Frustrating spins 5/2 on a 2×3 grid

All 6 sites have spin s = 5/2. H = Σ J Sᵢ·Sⱼ over 7 bonds:
J = 3 on 1–2, 2–3, 4–5, 5–6
J = −1 on 1–4, 3–6
J = x on 2–5
As x rises from 0, bound the first point x* at which the ground state's total spin changes.

Bounds are rounded outwards (lower ones down, upper ones up), and the intercepts and slopes of the states' lines are rounded up. Percentages come from the printed bounds.

Write H = A + xB. For x ≤ 0, Lieb–Mattis applies to the sublattices {1,3,4,6} and {2,5}, of spins 4×5/2 = 10 and 2×5/2 = 5, so S = 5. Let E be the lowest energy with S = 5, and F that of the other 15 sectors. Certified diagonalization (0.4 s) gives, at x = 0:
S | multiplets | energy ≥ | slope ⟨B⟩ ≤
1 | 315 | −79.787 | −2.329
2 | 475 | −83.172 | −0.371
3 | 575 | −87.855 | 1.628
4 | 609 | −93.565 | 3.303
5 | 581 | −100.366 | 4.880
6 | 505 | −90.517 | 5.213
7 | 405 | −79.439 | 4.870
8 | 300 | −66.755 | 5.179
The 8 sectors left out have energy ≥ −77.972.

Split B into solvable pieces:
  S₂·S₅ ≥ −(5/2)×(5/2 + 1) = −8.75
So B ≥ −8.75. By Weyl, F ≥ −93.565 − 8.75x while E's state at x = 0 gives E ≤ −100.365 + 4.88x, so x* ≥ 6.8/13.63 ≥ 0.498.

E and F are concave, so they lie above their chords and below their states' lines ⟨A⟩ + x⟨B⟩. The spin holds while one of E's lines is under F's chords, and has changed once one of F's lines is under E's chords. A coarse scan first finds the spin changed at x = 5, so start there.
x = 5: E ≥ −106.809 with line −76.232 − 6.115x, and F ≥ −107.323 (S = 3) with line −74.703 − 6.523x.
  −100.365 + 4.88x minus F's chord is −6.8 at 0 and 31.358 at 5, so x* ≥ 5×6.8/38.158 ≥ 0.89.
  −74.703 − 6.523x minus E's chord is 25.663 at 0 and −0.509 at 5, so x* ≤ 5×25.663/26.172 ≤ 4.91.
x = 3: E ≥ −96.33 with line −84.897 − 3.81x, and F ≥ −95.908 (S = 4) with line −81.83 − 4.692x.
  −100.365 + 4.88x minus F's chord is −6.8 at 0 and 10.183 at 3, so x* ≥ 3×6.8/16.983 ≥ 1.20.
  −74.703 − 6.523x minus E's chord is 2.058 at 3 and −0.509 at 5, so x* ≤ 3 + 2×2.058/2.567 ≤ 4.61.
x = 2: E ≥ −94.143 with line −93.865 − 0.138x, and F ≥ −92.176 (S = 4) with line −87.149 − 2.512x.
  [0, 2] is safe: at worst, where two of E's lines meet at 6.5/5.018, −94.043 < −92.666.
  [2, 3] is safe: at worst, where two of E's lines meet at 8.968/3.672, −94.202 < −93.827.
  −84.897 − 3.81x minus F's chord is −0.419 at 3 and 3.376 at 5, so x* ≥ 3 + 2×0.419/3.795 ≥ 3.22.
x = 4: E ≥ −101.03 with line −79.556 − 5.368x, and F ≥ −101.187 (S = 4) with line −78.199 − 5.746x.
  −84.897 − 3.81x minus F's chord is −0.419 at 3 and 1.05 at 4, so x* ≥ 3 + 1×0.419/1.469 ≥ 3.28.
  −78.199 − 5.746x minus E's chord is 0.893 at 3 and −0.153 at 4, so x* ≤ 3 + 1×0.893/1.046 ≤ 3.86.
x = 3.5: E ≥ −98.4887 with line −81.8513 − 4.7535x, and F ≥ −98.417 (S = 4) with line −79.8377 − 5.3083x.
  [3, 3.5] is safe: at worst, at 3.5, −98.488 < −98.417.
  −81.8513 − 4.7535x minus F's chord is −0.07155 at 3.5 and 0.3217 at 4, so x* ≥ 3.5 + 0.5×0.07155/0.39325 ≥ 3.59.
  −78.199 − 5.746x minus E's chord is 0.1787 at 3.5 and −0.153 at 4, so x* ≤ 3.5 + 0.5×0.1787/0.3317 ≤ 3.77.
x = 3.7: E ≥ −99.4677 with line −80.8614 − 5.0286x, and F ≥ −99.4984 (S = 4) with line −79.1457 − 5.5007x.
  −80.8614 − 5.0286x minus F's chord is −0.0445 at 3.5 and 0.03118 at 3.7, so x* ≥ 3.5 + 0.2×0.0445/0.07568 ≥ 3.617.
  −79.1457 − 5.5007x minus E's chord is 0.09055 at 3.5 and −0.03059 at 3.7, so x* ≤ 3.5 + 0.2×0.09055/0.12114 ≤ 3.650.
x = 3.63: E ≥ −99.1189 with line −81.1957 − 4.9374x, and F ≥ −99.1156 (S = 4) with line −79.3819 − 5.4362x.
  [3.5, 3.63] is safe: at worst, at 3.63, −99.118 < −99.116.
  −81.1957 − 4.9374x minus F's chord is −0.002862 at 3.63 and 0.03432 at 3.7, so x* ≥ 3.63 + 0.07×0.002862/0.037182 ≥ 3.6353.
  −79.3819 − 5.4362x minus E's chord is 0.003594 at 3.63 and −0.02814 at 3.7, so x* ≤ 3.63 + 0.07×0.003594/0.031734 ≤ 3.6380.

So 3.6353 ≤ x* ≤ 3.6380. The width is 0.074% of the lower end, and Weyl's bound reached 14% of that end. Classical spins start to cant near 1.20. Further diagonalization finds a ground state with S = 4 at x = 3.65; S = 3 at x = 5; S = 0 at x = 10.